When does the tail 1/r⁷ − 1/r¹⁴ outside a hard core first bind in two dimensions, |m| = 1? Pointwise and averaged bounds

Take H = −∇² − g v(r) (ħ = 1, mass ½) in the continuum in two dimensions, with v(r) = 1/r⁷ − 1/r¹⁴ outside a hard core at r = 1, where the wavefunction vanishes. Bound states with |m| = 1 appear at g = g₁, g₂, …. Write the radial function at zero energy as f/r, and bound g₁ by iterating from f₀ = 1 − 1/r. Compare the start 1 − 1/r⁴, and the case of |m| = 2.

Bounds are rounded outwards (lower ones down, upper ones up), and Temple's parameter ρ is rounded down. Errors and gaps come from the printed numbers.

Let h = Gf be the bounded solution of −h″ + h′/r = v f with h(1) = 0. G has a positive kernel and eigenvalues 1/gⱼ, so g₁ lies between the extremes of f/Gf for any positive f (Collatz–Wielandt). Put fₙ₊₁ = Gfₙ.

v f₀ = 1/r⁷ − 1/r⁸ − 1/r¹⁴ + 1/r¹⁵
f₁ = 151/21840 − 1/(35r⁵) + 1/(48r⁶) + 1/(168r¹²) − 1/(195r¹³)
f₀/f₁ has an interior minimum just above 63.6 at r ≈ 1.3, and has its maximum 1/(151/21840) = 21840/151 ≈ 144.64 at r = ∞. Then f₂, f₃ and f₄ are found in the same way, but not written out.

G is symmetric, so aᵢ₊ⱼ = ∫₁^∞ v fᵢ fⱼ dr/r depends only on i + j, and each aₖ/aₖ₊₁ is a Rayleigh quotient above g₁.
a₀ = 1/7 − 1/4 + 1/9 − 1/14 + 2/15 − 1/16 = 17/5040 ≈ 0.003373016
a₁ = 11873/241315200 ≈ 0.00004920121, a₀/a₁ = 813960/11873 ≈ 68.55555
a₂ ≈ 7.2346480×10⁻⁷, a₁/a₂ ≈ 68.00775
a₃ ≈ 1.0651119×10⁻⁸, a₂/a₃ ≈ 67.92383
a₄ ≈ 1.5684558×10⁻¹⁰, a₃/a₄ ≈ 67.90831

Temple's inequality needs a number ρ ≤ g₂. Here Tr G = ∫₁^∞ r v (1 − 1/r²) dr/2 = 19/840 ≈ 0.022619, so g₁ ≤ a₁/a₂ ≤ 68.01 gives g₂ ≥ 1/(19/840 − 1/68.01) ≥ 126. With ρ = 126, g₁ ≥ (ρaₖ₊₁ − aₖ)/(ρaₖ₊₂ − aₖ₊₁) if the numerator is positive, and k = 0 gives about 0.00282634/0.0000419554. The row for fₙ gives the extremes of fₙ₋₁/fₙ, and then Temple's lower and Rayleigh's upper bound from the unrounded moments up to a₂ₙ, each pair with its relative gap.

iterate | least ratio | greatest | gap/g₁ | Temple | Rayleigh | gap/g₁
f₁ | 63.6 | 144.7 | 119% | 67.36 | 68.01 | 0.96%
f₂ | 66.8 | 71.5 | 6.9% | 67.890 | 67.9084 | 0.027%
f₃ | 67.59 | 68.44 | 1.3% | 67.90373 | 67.90451 | 0.0011%
f₄ | 67.826 | 68.01 | 0.27% | 67.904296 | 67.9043332 | 0.000055%

A validated node count gives 67.90432451 < g₁ < 67.90432452, and g₂ ≈ 311.2. Measured from the middle of that interval, the last step divided the least ratio's error by 4.0 and Rayleigh's by 21. Knowing g₂ ≥ 311 would raise Temple's bound at f₂ to 67.90397, and cut its error from 0.021% to 0.00052%.

Starting instead from f₀ = 1 − 1/r⁴:
v f₀ = 1/r⁷ − 1/r¹¹ − 1/r¹⁴ + 1/r¹⁸
f₁ = 197/12320 − 1/(35r⁵) + 1/(99r⁹) + 1/(168r¹²) − 1/(288r¹⁶)
f₀/f₁ has an interior minimum just above 61.9 at r ≈ 2.1, and has its maximum, from the slopes, 4/(25/693) = 2772/25 = 110.88 at r = 1. Then f₂ is found in the same way, but not written out.
a₀ = 1/7 − 2/11 − 1/14 + 1/15 + 1/9 − 1/22 = 76/3465 ≈ 0.02193362
a₁ ≈ 0.00031954444, a₀/a₁ ≈ 68.64029
a₂ ≈ 4.6961414×10⁻⁶, a₁/a₂ ≈ 68.04404
So a₁/a₂ gives g₁ ≤ 68.05, an error of 0.21% instead of 0.16%, and f₁/f₂ lies between 66.0 and 71.3, a gap of 7.8% instead of 6.9%.

For |m| = 2, the radial function is f/r², −h″ + 3h′/r = v f with h(1) = 0, and aᵢ₊ⱼ = ∫₁^∞ v fᵢ fⱼ dr/r³. From f₀ = 1 − 1/r:
v f₀ = 1/r⁷ − 1/r⁸ − 1/r¹⁴ + 1/r¹⁵
f₁ = 3101/636480 − 1/(45r⁵) + 1/(60r⁶) + 1/(192r¹²) − 1/(221r¹³)
f₀/f₁ has an interior minimum just above 95.3 at r ≈ 1.3, and has its maximum 1/(3101/636480) = 636480/3101 ≈ 205.25 at r = ∞. Then f₂ is found in the same way, but not written out.
a₀ = 1/9 − 1/5 + 1/11 − 1/16 + 2/17 − 1/18 = 217/134640 ≈ 0.001611705
a₁ ≈ 0.000016126490, a₀/a₁ ≈ 99.94148
a₂ ≈ 1.6190002×10⁻⁷, a₁/a₂ ≈ 99.60771
a₃ ≈ 1.6260149×10⁻⁹, a₂/a₃ ≈ 99.56860
a₄ ≈ 1.6331428×10⁻¹¹, a₃/a₄ ≈ 99.56355
Tr G = 49/2880 ≈ 0.017014 and g₁ ≤ a₁/a₂ ≤ 99.61 allow ρ = 143. Temple's quotient at f₂ is about (7.062011×10⁻⁸)/(7.093792×10⁻¹⁰), so the moments give 99.551 ≤ g₁ ≤ 99.56356, while f₁/f₂ lies between 98.97 and 103.7. These gaps are 0.013% and 4.8% of the node count's g₁ ≈ 99.56.